Bounds on the lowest ²A₁ and ⁴B₂ levels of BeHe₂⁵⁺ (equilateral triangle, R = 1.5 bohr)

Three electrons move in the continuum around fixed nuclei: Be, He(1) and He(2) form an equilateral triangle of side R, where R = 1.5. In atomic units Ĥ = h₁ + h₂ + h₃ + 1/r₁₂ + 1/r₁₃ + 1/r₂₃, with h = −∇²/2 − 4/r_Be − 2/r_He(1) − 2/r_He(2). Energies omit the nuclear repulsion, 4/1.5 + 2·8/1.5 ≈ 13.333. The point group is C2v, with Be at (0, 0, 0.65), He(1) at (0, 0.75, −0.65) and He(2) at (0, −0.75, −0.65). In each of the sectors ²A₁ (totally symmetric) and ⁴B₂ (transforming like y), the levels are E₀ ≤ E₁ ≤ …, with each multiplet counted once. Enclose E₀.

Bounds are rounded outwards (lower ones and ρ down, upper ones up). Percentage gaps come from the printed numbers.

The simplest bound unites the centres. With the hydrogen-like g_A = −∇²/2 − 8/r_A, h = (1/2)g_Be + (1/4)g_He(1) + (1/4)g_He(2), so dropping the repulsion and filling each g's shells gives at least −72 for doublets (1s² 2s) and −48 for quartets (1s 2s 2p). The states of h below −1.67 are counted by the eigenvalues above 1 of its Birman–Schwinger kernel. Expanding that in 1950 Sturmians, with a bound on the rest, shows that eigenvalue number 28 is at most 0.973, so there are only 27: 12×a₁ + 6×b₂ + 6×b₁ + 3×a₂. Gaussian orbitals |i⟩ approximate those, and 2×b₂ + 2×b₁ + 3×a₁ more allow for correlation. Bounds on their residuals prove h ≥ Σ eᵢ|i⟩⟨i| − 1.67(1 − P), where P projects on all 34. These are the main ones used below, with their radius about the centre of charge, their mean inverse distance from each kind of centre (which shows where they sit) and their e:

orbital | √⟨r²⟩ | ⟨1/r_Be⟩ | ⟨1/r_He(1)⟩ | e
1a₁ | 0.759 | 3.97 | 0.68 | −10.695
2a₁ | 1.02 | 0.92 | 1.38 | −6.448
1b₂ | 1.16 | 0.78 | 1.39 | −5.551
1b₁ | 1.22 | 1.05 | 0.70 | −4.510
2b₂ | 1.4 | 1.05 | 0.83 | −3.949
3a₁ | 1.6 | 1.07 | 0.59 | −3.923
4a₁ | 1.4 | 1.04 | 0.84 | −3.799
5a₁ | 1.7 | 0.67 | 0.78 | −3.139
1a₂ | 1.8 | 0.62 | 0.64 | −2.936

Without repulsion a configuration has its bare energy, the sum of its e. Bazley's projection restores part of the repulsion: by Cauchy–Schwarz, 1/r₁₂ is at least the operator that is (Q r₁₂ Q)⁻¹ on a set Q of orbital pairs and 0 elsewhere. One use of it is to split Ĥ into pairs, as half the sum of hᵢ + hⱼ + 2/rᵢⱼ. Each term is then above −15.658 (³A₁) as a triplet and −17.395 (¹A₁) as a singlet. That gives (3/4)(−15.658 − 17.395) ≥ −24.790 for doublets, which have on average 3/2 pairs of each kind, and (3/2)(−15.658) ≥ −23.487 for quartets, whose three pairs are all triplets. With the three projected repulsions kept together, a state with an electron outside P is only known to lie above the other two electrons' bound plus that electron's −1.67. That is a ceiling on the bounds, at −19.300 − 1.67 = −20.970 for doublets and −16.385 − 1.67 = −18.055 for quartets. With all pairs in Q, the sectors with the lowest bounds are:

sector | lowest configuration | bare | configurations | E₀ ≥
²A₁ | (1a₁)² 2a₁ | −10.695 − 10.695 − 6.448 = −27.838 | 3559 | −24.221
²B₂ | (1a₁)² 1b₂ | −10.695 − 10.695 − 5.551 = −26.941 | 3272 | −23.435
²B₁ | (1a₁)² 1b₁ | −10.695 − 10.695 − 4.510 = −25.900 | 3272 | −22.149
²A₂ | (1a₁)² 1a₂ | −10.695 − 10.695 − 2.936 = −24.326 | 2987 | −21.136
⁴B₂ | 1a₁ 2a₁ 1b₂ | −10.695 − 6.448 − 5.551 = −22.694 | 1504 | −20.551
⁴B₁ | 1a₁ 2a₁ 1b₁ | −10.695 − 6.448 − 4.510 = −21.653 | 1504 | −19.377
⁴A₁ | 1a₁ 2a₁ 3a₁ | −10.695 − 6.448 − 3.923 = −21.066 | 1532 | −18.975
⁴A₂ | 1a₁ 1b₂ 1b₁ | −10.695 − 5.551 − 4.510 = −20.756 | 1444 | −18.540

The next bare energies in ²A₁ are (1a₁)² 3a₁ at −25.313, (1a₁)² 4a₁ at −25.189 and (1a₁)² 5a₁ at −24.529. The next bare energies in ⁴B₂ are 1a₁ 2a₁ 2b₂ at −21.092, 1a₁ 1b₂ 3a₁ at −20.169 and 1a₁ 1b₂ 4a₁ at −20.045. With Q limited to pairs of the lowest orbitals (59 s in all), the ceiling and the first two levels' bounds are:

orbitals | ²A₁ ceiling | E₀ ≥ | E₁ ≥ | ⁴B₂ ceiling | E₀ ≥ | E₁ ≥
2 | −21.226 | −24.572 | −23.480 | −18.111 | −21.993 | −20.391
3 | −21.225 | −24.570 | −23.479 | −18.111 | −20.689 | −20.391
4 | −21.223 | −24.567 | −23.477 | −18.111 | −20.689 | −20.391
6 | −21.203 | −24.530 | −23.333 | −18.097 | −20.655 | −19.356
9 | −21.163 | −24.455 | −22.428 | −18.077 | −20.621 | −19.058
13 | −21.158 | −24.443 | −21.943 | −18.074 | −20.600 | −18.965
27 | −21.138 | −24.412 | −21.901 | −18.067 | −20.586 | −18.921
30 | −21.118 | −24.382 | −21.875 | −18.062 | −20.572 | −18.910
34 | −20.970 | −24.221 | −21.688 | −18.055 | −20.551 | −18.877

For a normalized ψ of K symmetrized correlated Gaussians, λ = ⟨Ĥ⟩ is an upper bound and r = (Ĥ − λ)ψ is the residual. If λ < ρ ≤ E₁, then (Ĥ − E₀)(Ĥ − ρ) ≥ 0, which gives Temple's E₀ ≥ λ − ‖r‖²/(ρ − λ). Even with half its kinetic energy, h is certified to stay above −21. So with T the electrons' kinetic energy and any s > 0, Ĥ + c ≥ (T + s)/2 for c = 63 + s/2. Dividing the product by Ĥ + c discounts the residual's short wavelengths, and gives the weighted bound E₀ ≥ λ − μ(ρ + c)/(ρ − λ) for a certified μ ≥ 2⟨r|(T + s)⁻¹|r⟩. Both norms are rounded up far enough to cover the rounding of λ.

²A₁ has ρ = −21.688, s = 20 and c = 73:

K | λ | ‖r‖² | μ | Temple's bound | weighted bound | seconds
2 | −23.379 | 126 | 0.795 | −97.9 | −47.503 | 0.3
4 | −23.745 | 87.6 | 0.322 | −66.4 | −31.778 | 0.5
8 | −23.881 | 64.8 | 0.111 | −53.5 | −26.479 | 1.1
16 | −23.927 | 40.7 | 0.0460 | −42.2 | −24.982 | 2.7
32 | −23.946 | 21.4 | 0.0147 | −33.43 | −24.281 | 7.4
64 | −23.9526 | 13.5 | 0.00358 | −29.92 | −24.0338 | 28
128 | −23.9541 | 5.96 | 0.000828 | −26.59 | −23.9729 | 100

In the last row ρ − λ = 2.2661, so the weighted bound subtracts 0.000828·51.312/2.2661 ≤ 0.0188.

⁴B₂ has ρ = −18.877, s = 20 and c = 73:

K | λ | ‖r‖² | μ | Temple's bound | weighted bound | seconds
2 | −19.827 | 87.2 | 0.778 | −111.7 | −64.151 | 0.3
4 | −20.281 | 62.9 | 0.276 | −65.1 | −30.921 | 0.6
8 | −20.421 | 41.7 | 0.0974 | −47.5 | −23.836 | 1.3
16 | −20.473 | 28.4 | 0.0448 | −38.3 | −21.993 | 3.1
32 | −20.496 | 16.8 | 0.0142 | −30.9 | −20.971 | 7.9
64 | −20.502 | 8.93 | 0.00343 | −26.00 | −20.617 | 28
128 | −20.5039 | 4.21 | 0.000854 | −23.10 | −20.5324 | 100

In the last row ρ − λ = 1.6269, so the weighted bound subtracts 0.000854·54.123/1.6269 ≤ 0.0285.

Here are the lower bounds together. In brackets is each one's gap to the best upper bound, relative to the ionization energy (the ion's ground energy, from a separate trial function, less this level's upper bound: −19.072 + 23.954 = 4.882 for ²A₁) and the mean electron repulsion (2.101 for ⁴B₂).

method | ²A₁ | ⁴B₂
united centres | −72 (984%) | −48 (1309%)
bare | −27.838 (80%) | −22.694 (104%)
pairs | −24.790 (17%) | −23.487 (142%)
Bazley, 34 orbitals | −24.221 (5.5%) | −20.551 (2.2%)
Temple | −26.59 (54%) | −23.10 (124%)
weighted | −23.9729 (0.39%) | −20.5324 (1.4%)
E₀ ∈ | [−23.9729, −23.9541] | [−20.5324, −20.5039]

⁴B₂ − ²A₁ is in [3.4217, 3.4690], and the first row whose bound on ⁴B₂ proves that order is "bare". Adding at least 13.333 for the centres puts ²A₁ above −10.640, at least 4.957 above separated ground-state Be²⁺ + He⁺ + He²⁺ (at most −(4 − 5/16)² − 2 ≤ −15.597, by a screened 1s² trial function). Adding at least 13.333 for the centres puts ⁴B₂ above −7.200, at least 4.800 above separated ground-state Be³⁺ + He⁺ + He⁺ (−8 − 2 − 2 = −12). The lowest doublet is ²A₁, as the same methods give ²B₂ ≥ −23.435, ²B₁ ≥ −22.149 and ²A₂ ≥ −21.136. The lowest quartet is ⁴B₂, as the same methods give ⁴B₁ ≥ −19.377, ⁴A₁ ≥ −18.975 and ⁴A₂ ≥ −18.540. The last trial functions have these means, which are not bounds (Σ runs over the electrons or their pairs, and equivalent centres are averaged):

state | kinetic energy | r₁₂ | Σ1/rᵢⱼ | Σ1/r_Be | Σ1/r_He(1)
²A₁ | 15.981 | 1.24 | 3.636 | 8.117 | 2.776
⁴B₂ | 13.345 | 1.59 | 2.101 | 5.520 | 3.468